A two-dimensional acceptor with heavy–light hole mixing

In effective atomic units H = ½p² + 0.2[(p_x² − p_y²)σ_x + 2p_xp_yσ_y] − 2σ_z − 1/r, with Pauli matrices σ for the two hole subbands. Enclose E, the second level with F_z = L_z + σ_z = 1, in the 2D continuum.

Bounds are rounded outwards (lower ones down, upper ones up), and each ε up to which W ≥ 0 is proved is rounded down. Gaps and percentages come from the printed numbers.

The bands' inverse masses are 0.6 and 1.4. At p = 0 the states σ_z = 1, −1 have energies −2 and 2, so the lowest edge is E₀ = −2. The kinetic energy is ½p·Gp for a 4×4 matrix G, whose symmetric choice has eigenvalues 0.2, 1 (×2) and 1.8. The momenta commute, so 0.4iε_abσ_z can be added to G_ab for free, which makes them 0.6 (×3) and 2.2.

The kinetic energy is at least 0.3p², and the sector's second Coulomb level has n = 3/2, so E ≥ −1/(2·0.6·1.5²) − 2 ≥ −2.3704.

To prove E ≥ ε, show that H − ε has at most one negative eigenvalue. For a share t of the kinetic energy, write H − ε = [t(p² + λ²)/2 − 1/r] + W. The bracket is diagonal in the Sturmians, which are Coulomb functions with the common exponent λ and ⟨1/r⟩ = 1. Its entries are tλn − 1, with n = radial nodes + |m| + ½, so only the first few are negative. W is a sum of squares ‖Xψ‖². Projecting each Xψ on a few Sturmians can only lower it, and leaves a finite matrix (Bazley–Fox).

Take t = 0.59, λ = 1 and ε = −2.2951, so that W = ½p·(G − 0.59)p + diag(0.0001, 4.0001). Drop the last term, which is positive. Let c₁ to c₁₀ be ψ's coefficients on (n, m, spin) = (1/2, 0, ↑), (3/2, 0, ↑), (5/2, 0, ↑), (5/2, 2, ↓), (7/2, 0, ↑), (7/2, 2, ↓), (9/2, 0, ↑), (9/2, 2, ↓), (11/2, 0, ↑), (11/2, 2, ↓). The bracket is nonnegative on all others, and on these it gives
  −0.705c₁² − 0.115c₂² + 0.475c₃² + 0.475c₄² + 1.065c₅² + 1.065c₆² + 1.655c₇² + 1.655c₈² + 2.245c₉² + 2.245c₁₀².
Projected on n ≤ 9/2, the term in p·(G − t)p adds
  0.09567(c₁ + (6/7)c₂ − (5/14)c₃ − 2.134c₄ − (1/2)c₅ − (10√30/41)c₆ − (9/14)c₇ − 0.9917c₈ − (5/14)c₉ − 0.5049c₁₀)²
  + 0.1757(c₂ + (3/4)c₃ + (5√6/41)c₄ − (7/12)c₅ − 1.559c₆ − (3/4)c₇ − (15√10/41)c₈ − (5/12)c₉ − 0.5891c₁₀)²
  + 0.2306(c₃ + (20√6/123)c₄ + (5/9)c₅ + 0.2969c₆ − c₇ − (20√10/41)c₈ − (5/9)c₉ − 0.7854c₁₀)²
  + 0.02447(c₄ + 0.4227c₆ − 0.06359c₈ − 0.03238c₁₀)²
  + 0.2278(c₅ + (4√30/41)c₆ − c₉ − (4√210/41)c₁₀)²
  + 0.02801(c₆ + 0.4604c₈ − 0.07659c₁₀)²
  + 0.02757(c₈ + (√21/7)c₁₀)²
  + 0.01476(c₁₀)².
The sum has the diagonal −0.609, 0.131, 0.817, 0.987, 1.45, 1.78, 2.02, 2.57, 2.59, 2.95. Eliminating c₁₀ down to c₁ gives the pivots 2.95, 2.51, 2.47, 1.88, 1.72, 1.31, 0.953, 0.653, 0.0071, −0.791. With only one negative pivot, E ≥ −2.2951.

Now every square is projected on n ≤ N + 1. The upper bound is Rayleigh–Ritz's on n ≤ N, with its own λ, and both are checked in interval arithmetic.
N | functions | λ | t | lower | upper | gap/binding | seconds, given λ
3/2 | 2 | 1 | 0.59 | −2.313 | −2.222 | 0.38 | 0.08
5/2 | 4 | 0.95 | 0.59 | −2.288 | −2.222 | 0.28 | 0.07
9/2 | 8 | 0.95 | 0.57 | −2.261 | −2.2330 | 0.12 | 0.07
13/2 | 12 | 0.95 | 0.55 | −2.252 | −2.2374 | 0.061 | 0.09
19/2 | 18 | 0.95 | 0.54 | −2.2454 | −2.23898 | 0.027 | 0.09
27/2 | 26 | 0.8 | 0.59 | −2.2428 | −2.23940 | 0.014 | 0.09
39/2 | 38 | 0.8 | 0.59 | −2.2412 | −2.23955 | 0.0069 | 0.1
55/2 | 54 | 0.8 | 0.59 | −2.24039 | −2.23958 | 0.0034 | 0.1
79/2 | 78 | 0.8 | 0.59 | −2.24000 | −2.23959 | 0.0017 | 0.1
111/2 | 110 | 0.8 | 0.59 | −2.23981 | −2.23960 | 8.8e-4 | 0.2
159/2 | 158 | 0.8 | 0.59 | −2.239702 | −2.239602 | 4.2e-4 | 0.3
The binding energy obeys 0.239602 ≤ E₀ − E ≤ 0.239702, and relative gaps use its lower end. The earlier lower bounds fall short of the best upper one by 55% (heaviest mass) and 23% (the worked projection).

At N = 159/2 and λ = 0.8, a small t leaves more Sturmians with tλn < 1, and a large t makes W ≥ 0 fail sooner:
t | 1/(tλ) | W ≥ 0 is proved up to ε = | lower
0.06 | 20.8 | −2.0192 | −2.2459
0.1 | 12.5 | −2.0320 | −2.2421
0.3 | 4.17 | −2.0960 | −2.24008
0.59 | 2.12 | −2.1888 | −2.239702

The best Ritz function's moments (uncertified) are ⟨1/r⟩ ≈ 0.498, ⟨r⟩ ≈ 3.23, ⟨p²⟩ ≈ 0.582 and ⟨σ_z⟩ ≈ 0.995. The weights of abs(m) = 0 and 2 are 0.9976 and 0.0024.

Other levels, bounded the same way:
sector | level | lower | upper | level − E ≥ | ≤
F_z = 0 | 1 | −2.22769 | −2.22768 | 0.01191 | 0.01203
F_z = 2 | 1 | −2.22692 | −2.22691 | 0.01268 | 0.01280
F_z = −1 | 1 | −2.08102 | −2.08100 | 0.15858 | 0.15871
F_z = 1 | 1 | −4.20178 | −4.20151 | −1.96218 | −1.96180

Varying the coefficient of −σ_z:
coefficient of −σ_z | E₀ | binding at least | at most
0 | 0 | 0.27435 | 0.27444
1 | −1 | 0.24670 | 0.24681
2 | −2 | 0.23960 | 0.23971
4 | −4 | 0.23381 | 0.23391
8 | −8 | 0.22959 | 0.22969